A lower bound on the ²D° energy of Rh³⁸⁺, starting from three moments of the distance between electrons

In Rh³⁸⁺, N = 7 electrons move around a fixed nucleus of charge Z = 45. In atomic units their nonrelativistic Hamiltonian is H = Σ h_i + Σ 1/r_ij, with h = −½∇² − Z/r and the second sum over the 21 pairs. We bound E, the lowest energy with total spin S = 1/2, orbital angular momentum L = 2 and odd parity, in the continuum and not just in a basis set. H conserves those and the z components of S and L, so we fix them all. States and levels of H always mean those of this sector. Working is shown rounded, but the final bounds have been verified in interval arithmetic from the exact integrals. Bounds on E are rounded outwards, and the windows between them come from the printed numbers. Some other working uses unrounded values, so its last digits may not match, and a number printed as zero may only be small.

Shells and pairs
The levels of h are −Z²/2n², which is −1012.5 for the K shell (1s) and −253.125 for the L shell (2s and 2p). Call everything orthogonal to them external, or X. There h ≥ −Z²/18 = −112.5. The lowest occupation of the shells is K²L⁵, with a one-electron energy of −(13/8)Z² = −3290.625. Its only ²D° term comes from the configuration 1s² 2s² 2p³.

The mean of any function of r₁₂ in a pair state is a combination of the direct and exchange radial integrals F^k and G^k of its k-th Legendre component. For Z = 1 these are:
integral | r₁₂ | 1/r₁₂ | 1/r₁₂²
F⁰(1s,1s) | 35/16 | 5/8 | 2/3
F⁰(1s,2s) | 1007/162 | 17/81 | 0.09007
G⁰(1s,2s) | −896/19683 | 16/729 | 512/10935
F⁰(1s,2p) | 2549/486 | 59/243 | 0.08833
G¹(1s,2p) | −896/2187 | 112/2187 | 256/3645
F⁰(2s,2s) | 2167/256 | 77/512 | 4/105
F⁰(2s,2p) | 2001/256 | 83/512 | 17/420
G¹(2s,2p) | −837/256 | 45/512 | 3/56
F⁰(2p,2p) | 1815/256 | 93/512 | 11/210
F²(2p,2p) | −165/256 | 45/512 | 2/21

They scale as 1/Z, Z and Z². Here are the pair states at Z = 45, with the mean number of pairs that the ²D° term has in each.
pair | number | integrals | ⟨r₁₂⟩ | ⟨1/r₁₂⟩ | ⟨1/r₁₂²⟩
1s² ¹S | 1 | F⁰ | 0.04861 | 28.12 | 1350
1s2s ¹S | 1 | F⁰ + G⁰ | 0.1371 | 10.43 | 277.2
1s2s ³S | 3 | F⁰ − G⁰ | 0.1391 | 8.457 | 87.57
1s2p ¹P° | 3/2 | F⁰ + (1/3)G¹ | 0.1135 | 11.69 | 226.3
1s2p ³P° | 9/2 | F⁰ − (1/3)G¹ | 0.1196 | 10.16 | 131.5
2s² ¹S | 1 | F⁰ | 0.1881 | 6.768 | 77.14
2s2p ¹P° | 3/2 | F⁰ + (1/3)G¹ | 0.1495 | 8.613 | 118.1
2s2p ³P° | 9/2 | F⁰ − (1/3)G¹ | 0.1979 | 5.977 | 45.80
2p² ¹S | 0 | F⁰ + (2/5)F² | 0.1518 | 9.756 | 183.2
2p² ³P | 3/2 | F⁰ − (1/5)F² | 0.1604 | 7.383 | 67.50
2p² ¹D | 3/2 | F⁰ + (1/25)F² | 0.1570 | 8.332 | 113.8
The pairs 2s² ¹S and 2p² ¹S have the same symmetry. The element between them, −G¹(2s,2p)/√3, is 0.04195 for r₁₂ and −2.283 for 1/r₁₂.

The upper bound
Summed over the pairs, the repulsion is 28.12 + 10.43 + 3·8.457 + (3/2)·11.69 + (9/2)·10.16 + 6.768 + (3/2)·8.613 + (9/2)·5.977 + (3/2)·7.383 + (3/2)·8.332 = 197.3, so the hydrogenic state has the energy −3093.3. With Z − q in place of Z in its orbitals, it has −(13/8)(Z² − q²) + 4.385(Z − q). That is least at q = 1.35, and gives E ≤ −3096.2. Hydrogenic orbitals with the separate charges 44.6 for 1s, 43.2 for 2s and 42.1 for 2p, made orthogonal in order of n, give E ≤ −3097.9.

A first lower bound
Bazley's inequality says that 1/r₁₂ ≥ Π(Π r₁₂ Π)⁻¹Π for any projector Π on pair states. For each pair we may choose Π according to where the other electrons are, since that commutes with everything that acts on the pair. Take Π to project on the KK, KL or LL pair states, whichever makes the number of K electrons 2. The resulting Hamiltonian conserves the occupation of the shells. With two K electrons, each pair within the K and L shells keeps a repulsion of 1/⟨r₁₂⟩. The exception is 2s² ¹S with 2p² ¹S, whose 2 × 2 matrix has to be inverted. That gives them 5.665 and 7.019, with −1.565 between them. All other pairs keep nothing.

In K²L⁵ the repulsion kept is 20.57 + 7.293 + 3·7.187 + (3/2)·8.809 + (9/2)·8.362 + 5.665 + (3/2)·6.690 + (9/2)·5.053 + (3/2)·6.234 + (3/2)·6.370 = 157.6, which gives an energy of −3133.0. In K²L⁴X, the K and L electrons must have spin 0 or 1. Of such terms, 1s² 2s² 2p² with 1s² 2p⁴ ³P keeps the least repulsion, 20.57 + 7.293 + 3·7.187 + 8.809 + 3·8.362 + 5.665 + 6.690 + 3·5.053 + 6.234 = 117.1 in 1s² 2s² 2p², likewise 126.3 in 1s² 2p⁴, and −0.9 between them. The lower eigenvalue of that matrix is 117.0. In the same way, each other occupation that occurs in the sector has a floor under its energy.
occupation | one-electron energy ≥ | lowest term | repulsion kept | floor
K²L⁴X | −3150.0 | 1s² 2s² 2p² with 1s² 2p⁴ ³P | 117.0 | −3033.0
K²L³X² | −3009.4 | 1s² 2s² 2p with 1s² 2p³ ²P° | 82.8 | −2926.6
KL⁵X | −2390.6 | – | 0 | −2390.6
KL⁴X² | −2250.0 | – | 0 | −2250.0
L⁶X | −1631.2 | – | 0 | −1631.2
L⁵X² | −1490.6 | – | 0 | −1490.6
Of the remaining occupations that symmetry doesn't rule out, K²L²X³ has the lowest floor, −2814.0.
Every floor is higher, so E ≥ −3133.1.

Spending the spare energy
The other occupations have energy to spare, and we can trade it for more repulsion in the lowest one. Write V = 1/r₁₂, W = Π(Π r₁₂ Π)⁻¹Π and Q = 1 − Π. Bazley's inequality loses Δ = ΠVΠ − W. For any operator Y, expanding (1 − r₁₂Y)†V(1 − r₁₂Y) ≥ 0 gives V ≥ Y + Y† − Y†r₁₂Y. With Y = (1 − τ)W + τVΠ, that is V ≥ ΠVΠ − (1 − τ)²Δ + τ(QVΠ + ΠVQ). The last term takes the pair out of Π, and we remove it by completing a square with any κ > 0:
V ≥ ΠVΠ − (1 − τ)²Δ − τ²σ²/κ − κQ, where σ² = ΠV²Π − (ΠVΠ)².
The best τ is Δκ/(Δκ + σ²), which recovers τΔ. In return, a pair that is outside Π now attracts with strength κ. We use this only where the other electrons' shells are those of K²L⁵ less a pair in Π, with its own κ and τ for KK, KL and LL pairs, and keep Bazley's inequality elsewhere.

For example, 1s2p ³P° has Δ = 10.16 − 1/0.1196 = 1.80 and σ² = 131.5 − 10.16² = 28.3. For small κ a class of pairs recovers about κΔ²/σ². Q can be divided as well. Let a pair with both electrons external pay κ′ in place of κ. If σ′² is the share of σ² that comes from such states, then σ²/κ becomes (σ² − σ′²)/κ + σ′²/κ′. Finding σ′² takes further exact integrals, beyond the three moments. Summed over the pairs:
pairs | Δ | σ² | σ′² | Δ²/σ²
KK | 7.55 | 559 | 388 | 0.10
KL | 19.4 | 478 | 177 | 0.78
LL | 12.8 | 223 | 121 | 0.73

Each other occupation pays for every pair whose removal leaves the same shells as removing a pair from K²L⁵. Its spare energy, the height of its floor above −3133.0, has to cover both that payment and the gain in the bound.
occupation | spare energy | payment
K²L⁴X | 100.0 | 2κ_KL + 4κ_LL
K²L³X² | 206.4 | κ′_LL
KL⁵X | 742.4 | κ_KK + 5κ_KL
KL⁴X² | 883.0 | κ′_KL
L⁶X | 1502 | 6κ_KK
L⁵X² | 1642 | κ′_KK

The occupation with the least to spare for each payment is K²L⁴X. A unit of its spare energy buys at first 0.78/2 = 0.39 from KL pairs or 0.73/4 = 0.18 from LL pairs, if κ′ = κ. It pays nothing for KK pairs, so only the other occupations limit κ_KK. We optimize the prices in several forms, to two digits, and note which occupation has the least left over.
form | κ_KK | κ_KL | κ_LL | κ′_KK | κ′_KL | κ′_LL | least left over | gain
all equal | 14 | 14 | 14 | 14 | 14 | 14 | K²L⁴X | 13.9
only KK pairs | 240 | 0 | 0 | 240 | 0 | 0 | L⁶X | 5.8
only KK and KL pairs | 240 | 41 | 0 | 240 | 41 | 0 | K²L⁴X | 17.9
only KK and LL pairs | 240 | 0 | 21 | 240 | 0 | 21 | K²L⁴X | 12.8
κ′ = κ in each class | 240 | 26 | 7.1 | 240 | 26 | 7.1 | K²L⁴X | 19.4
all free | 240 | 22 | 7.6 | 1600 | 850 | 180 | K²L⁴X | 24.0

The proof
KK pairs: σ²/κ is 171/240 + 388/1600 = 0.955, so take τ = 0.89 ≈ 7.55/(7.55 + 0.955). The loss is 0.11²·7.55 + 0.89²·0.955 = 0.848.
KL pairs: σ²/κ is 301/22 + 177/850 = 13.9, so take τ = 0.58 ≈ 19.4/(19.4 + 13.9). The loss is 0.42²·19.4 + 0.58²·13.9 = 8.09.
LL pairs: σ²/κ is 103/7.6 + 121/180 = 14.2, so take τ = 0.47 ≈ 12.8/(12.8 + 14.2). The loss is 0.53²·12.8 + 0.47²·14.2 = 6.74.
So K²L⁵ keeps a repulsion of 197.3 − 15.6 = 181.7, for an energy of −3109.0. After paying, the lowest other floors are −3033.0 − 2·22 − 4·7.6 = −3107.4 for K²L⁴X, −2926.6 − 180 = −3106.6 for K²L³X² and −2250.0 − 850 = −3100.0 for KL⁴X².

Result
−3109.0 ≤ E ≤ −3097.9. The window of 11.1 is 5.6% of the hydrogenic state's repulsion, where Bazley's inequality alone left 35.2.